Which solvable potential comes closest to a sum of two powers in two dimensions?

In the continuum in two dimensions, H = −∇² + V(r) (ħ = 1, mass ½), with V(r) = r^(3/2) + √r. With n radial nodes, bound the levels (n = 0, m = 0), (n = 0, |m| = 1), (n = 1, |m| = 1) and (n = 2, m = 0) by pointwise comparison with solvable potentials. Errors, in brackets, are relative to the kinetic energy.

Bounds are rounded outwards (lower ones down, upper ones up); bounds on U − W may have an extra margin. Errors and the gap come from the printed numbers.

Let U be V plus the centrifugal term. If U − W ≥ c everywhere, min–max puts each level above c plus W's level, and U − W ≤ c puts it below. Each c is proved in interval arithmetic, for rounded parameters. Only some of the forms tried are listed. On each side the last is the best, leaving aside any that barely improves on a simpler one. Errors are measured from the middle of the node count's interval.

For n = 0, m = 0, U = r^(3/2) + √r − 0.25/r², and a validated node count gives 2.8176 < E < 2.8177, with a kinetic energy near 0.946.
- The Pöschl–Teller form, W = α²s(s − 1)/sinh²(αr) − α²b(b + 1) sech²(αr), has the level −α²(b − s − 2n)² if b > s + 2n. With α = 0.85, s = 0.5 and b = 1.93: W = −0.180625/sinh²(0.85r) − 4.08566525 sech²(0.85r) and U − W ≥ 4.0237, tightest at r ≈ 0 and 1.2. Adding −(0.85·1.43)² ≈ −1.4774 gives E ≥ 2.546 (29%).
- The oscillator form, W = s(s − 1)/r² + b²r², has the level b(4n + 2s + 1). With s = 0.5 and b = 0.995: W = −0.25/r² + 0.990025r² and U − W ≤ 1.0102, tightest at r ≈ 1.0. Adding 0.995·2 ≈ 1.9900 gives E ≤ 3.001 (19%).
- From above, the search found no gain from moving s away from 0.5 in the oscillator form.
The gap is 48%. This is how far the two best curves lie from U:
r | 0.14 | 0.4 | 0.84 | 1.4 | 2.1
probability inside r | 2% | 15% | 50% | 84% | 98%
Pöschl–Teller, below | 0.371 | 0.450 | 0.158 | 0.037 | 0.869
oscillator, above | 0.603 | 0.283 | 0.022 | 0.111 | 0.884

For n = 0, |m| = 1, U = r^(3/2) + √r + 0.75/r², and a validated node count gives 4.6914 < E < 4.6915, with a kinetic energy near 1.67.
- The Coulomb form, W = s(s − 1)/r² − b/r, has the level −b²/(2n + 2s)². With s = 1.5 and b = 3.52: W = 0.75/r² − 3.52/r and U − W ≥ 5.329, tightest at r ≈ 1.3. Adding −(3.52/3)² ≈ −1.377 gives E ≥ 3.95 (44%).
- Pöschl–Teller, with α = 0.31, s = 1.44 and b = 9.78: W = 0.06088896/sinh²(0.31r) − 10.13166924 sech²(0.31r) and U − W ≥ 11.343, tightest at r ≈ 0.79 and 1.9. Adding −(0.31·8.34)² ≈ −6.6843 gives E ≥ 4.658 (2.0%).
- Oscillator, with s = 1.5 and b = 0.859: W = 0.75/r² + 0.737881r² and U − W ≤ 1.403, tightest at r ≈ 1.5. Adding 0.859·4 ≈ 3.436 gives E ≤ 4.84 (8.9%).
- The trigonometric Rosen–Morse form, W = s(s − 1)α²/sin²(αr) − bα cot(αr), has the level −b²/(2n + 2s)² + α²(n + s)² inside a wall at π/α. With α = 0.8, s = 1.97 and b = 3.51: W = 1.222976/sin²(0.8r) − 2.808 cot(0.8r) and U − W ≤ 3.125, tightest at r ≈ 0.81 and 2.0. Adding 1.576² − (3.51/3.94)² ≈ 1.690 gives E ≤ 4.82 (7.7%).

For n = 1, |m| = 1, U = r^(3/2) + √r + 0.75/r², and a validated node count gives 7.7156 < E < 7.7157, with a kinetic energy near 2.90.
- Pöschl–Teller, with α = 0.22, s = 1.42 and b = 18.1: W = 0.02886576/sinh²(0.22r) − 16.732364 sech²(0.22r) and U − W ≥ 18.083, tightest at r ≈ 0.76 and 2.9. Adding −(0.22·14.68)² ≈ −10.4303 gives E ≥ 7.652 (2.2%).
- Oscillator, with s = 1.5 and b = 0.755: W = 0.75/r² + 0.570025r² and U − W ≤ 1.99, tightest at r ≈ 2.3. Adding 0.755·8 ≈ 6.040 gives E ≤ 8.03 (11%).
- Trigonometric Rosen–Morse, with α = 0.64, s = 2.18 and b = 5.42: W = 1.05365504/sin²(0.64r) − 3.4688 cot(0.64r) and U − W ≤ 4.571, tightest at r ≈ 0.76 and 2.9. Adding 2.0352² − (5.42/6.36)² ≈ 3.416 gives E ≤ 7.99 (9.5%).

For n = 2, m = 0, U = r^(3/2) + √r − 0.25/r², and a validated node count gives 9.079 < E < 9.080, with a kinetic energy near 3.46.
- Pöschl–Teller, with α = 0.28, s = 0.5 and b = 13.2: W = −0.0196/sinh²(0.28r) − 14.695296 sech²(0.28r) and U − W ≥ 14.681, tightest at r ≈ 0 and 3.1. Adding −(0.28·8.7)² ≈ −5.934 gives E ≥ 8.74 (9.8%).
- Trigonometric Rosen–Morse, with α = 0.62, s = 1.62 and b = 5.05: W = 0.38609136/sin²(0.62r) − 3.131 cot(0.62r) and U − W ≤ 5.704, tightest at r ≈ 0.53 and 3.4. Adding 2.2444² − (5.05/7.24)² ≈ 4.551 gives E ≤ 10.26 (34%).
- Oscillator, with s = 0.5 and b = 0.721: W = −0.25/r² + 0.519841r² and U − W ≤ 2.292, tightest at r ≈ 2.6. Adding 0.721·10 ≈ 7.210 gives E ≤ 9.51 (12%).

By these comparisons, the step from (n = 1, |m| = 1) up to (n = 2, m = 0) is between 0.7 and 1.9, which proves their order.